Grand potential of free fermions on a two-dimensional net with coordination 2 and 6 at T = 1/4

The infinite net has sites A and B in each cell (r₁,r₂). The bonds are A–B, A–B(1,−1), B–B(1,0), B–B(0,1) and their translates, where a bare letter means cell 0. Spinless fermions hop with the one-particle matrix h, whose elements are −1 on every bond, at zero chemical potential. With Boltzmann's constant 1, bound W = −T ln 2 − Ω, where Ω is the grand potential per site.

Bounds are rounded outwards (lower ones down, upper ones up), and the gaps between them come from the printed numbers.

Over h's eigenvalues ε, Ω = ⟨ε⟩/2 − T⟨ln 2cosh(ε/2T)⟩. So W is the mean of g(x) = (1/4) ln cosh(2√x) over the spectrum of x = h². As a sum of T ln(1 + x/ν²) over Matsubara frequencies ν, g has derivatives of alternating sign. The absolute entries of h map the site weights (1, 2) to (4, 10), at most 5 times as much, so x ≤ 25.

Summing the squares in a row of hᵏ gives the diagonal of h²ᵏ.
At A, h²: 2×1² = 2; h⁴: 3×2² + 6×1² = 18; h⁶: 2×9² + 10×3² + 8×1² = 260; h⁸: 2×30² + 4×20² + 18² + 2×12² + 4×6² + 4×5² + 8×4² + 2×3² + 8×1² = 4410.
At B, h²: 6×1² = 6; h⁴: 6² + 2×3² + 4×2² + 8×1² = 78; h⁶: 4×15² + 2×9² + 4×5² + 10×3² + 8×1² = 1260; h⁸: 78² + 2×52² + 2×42² + 2×30² + 4×28² + 4×20² + 2×13² + 4×7² + 4×6² + 4×5² + 8×4² + 8×1² = 22470.

For k = 0, 1, …, the moments mₖ = ⟨xᵏ⟩ begin 1, 4, 48, 760, 13440, 252504, 4930464, 98889648. The means of (25 − x)xᵏ begin 21, 52, 440, 5560, 83496, 1382136.

A Gauss, Radau or Lobatto rule replaces the spectrum by a few weighted nodes with the same moments up to order K, fixing none, one or both ends of x's range as nodes. The others are the roots of a polynomial that is orthogonal under the weight which vanishes at those ends. The rule integrates a Hermite interpolant of g, whose remainder has one sign, so rules with a node at 0 give lower bounds and the others upper bounds.
K = 1: Lobatto gives (21/25) g(0) + (4/25) g(25), so W ≥ 0.372.
   Gauss gives g(4), so W ≤ 0.827.
K = 2: Radau gives (2/3) g(0) + (1/3) g(12), so W ≥ 0.519.
   Radau gives (441/473) g(52/21) + (32/473) g(25) ≈ 0.5724 + 0.1574, so W ≤ 0.730.
K = 3: Lobatto gives (817/1375) g(0) + 0.3716 g(110/13) + (184/5375) g(25) ≈ 0 + 0.4761 + 0.0796, so W ≥ 0.555.
   Gauss, from the roots of 4x² − 71x + 92, gives 0.8264 g((71 − √3569)/8) + 0.1736 g((71 + √3569)/8) ≈ 0.349 + 0.321, so W ≤ 0.670.
K = 4: Radau, from the roots of 23x² − 540x + 2110, gives (527/1055) g(0) + 0.38837 g(4.9518) + 0.11210 g(18.526) ≈ 0 + 0.3648 + 0.2218, so W ≥ 0.586.
   Radau, from the roots of 817x² − 11735x + 11940, gives 0.7794 g(1.102) + 0.2022 g(13.26) + 0.01840 g(25) ≈ 0.277 + 0.333 + 0.043, so W ≤ 0.653.
K = 5: Lobatto, from the roots of 2985x² − 59231x + 182020, gives 0.4518 g(0) + 0.3996 g(3.801) + 0.1378 g(16.04) + 0.01084 g(25) ≈ 0 + 0.320 + 0.252 + 0.025, so W ≥ 0.597.
   Gauss, from the roots of 527x³ − 15712x² + 107613x − 76796, gives 0.7134 g(0.8059) + 0.2106 g(9.068) + 0.07601 g(19.94) ≈ 0.201 + 0.281 + 0.157, so W ≤ 0.639.
K = 6: Radau, from the roots of 19199x³ − 675864x² + 6349581x − 12289452, gives 0.3858 g(0) + 0.4089 g(2.604) + 0.1487 g(11.85) + 0.05657 g(20.75) ≈ 0 + 0.259 + 0.230 + 0.119, so W ≥ 0.608.
   Radau, from the roots of 128488x³ − 3371343x² + 19638497x − 12009724, gives 0.67997 g(0.6915) + 0.21686 g(7.483) + 0.096924 g(18.06) + 0.0062470 g(25) ≈ 0.171 + 0.259 + 0.189 + 0.015, so W ≤ 0.634.

Gaps are relative to the last row's midpoint, W ≈ 0.622, and some odd K are skipped.
K | W ≥ | W ≤ | gap/W
6 | 0.608 | 0.634 | 4.2%
7 | 0.612 | 0.629 | 2.7%
8 | 0.616 | 0.627 | 1.8%
10 | 0.6197 | 0.6243 | 0.74%
12 | 0.6210 | 0.6231 | 0.34%
14 | 0.62155 | 0.62249 | 0.15%
16 | 0.62178 | 0.62222 | 0.071%
18 | 0.62188 | 0.62210 | 0.035%
20 | 0.621933 | 0.622032 | 0.016%
These rules and 20 exact moments took 0.2 s. The high-temperature series begins 2 − 16 + 2432/9 − 17408/3 ≈ −5546, with growing terms. Over a range of T, K = 8 gives:
T | W ≥ | W ≤
1 | 0.368516 | 0.368524
1/2 | 0.51139 | 0.51228
1/4 | 0.616 | 0.627
1/8 | 0.676 | 0.706
1/16 | 0.706 | 0.749

The derivatives of ½√x tanh(√x/2T) and of √x alternate too. At K = 20, the first gives the energy −0.75200 ≤ ⟨H − μN⟩ ≤ −0.75129 per site, hence for the entropy s = (⟨H − μN⟩ − Ω)/T, 0.1728 ≤ s ≤ 0.1762. The second gives −0.778 ≤ Ω ≤ −0.766 at T = 0.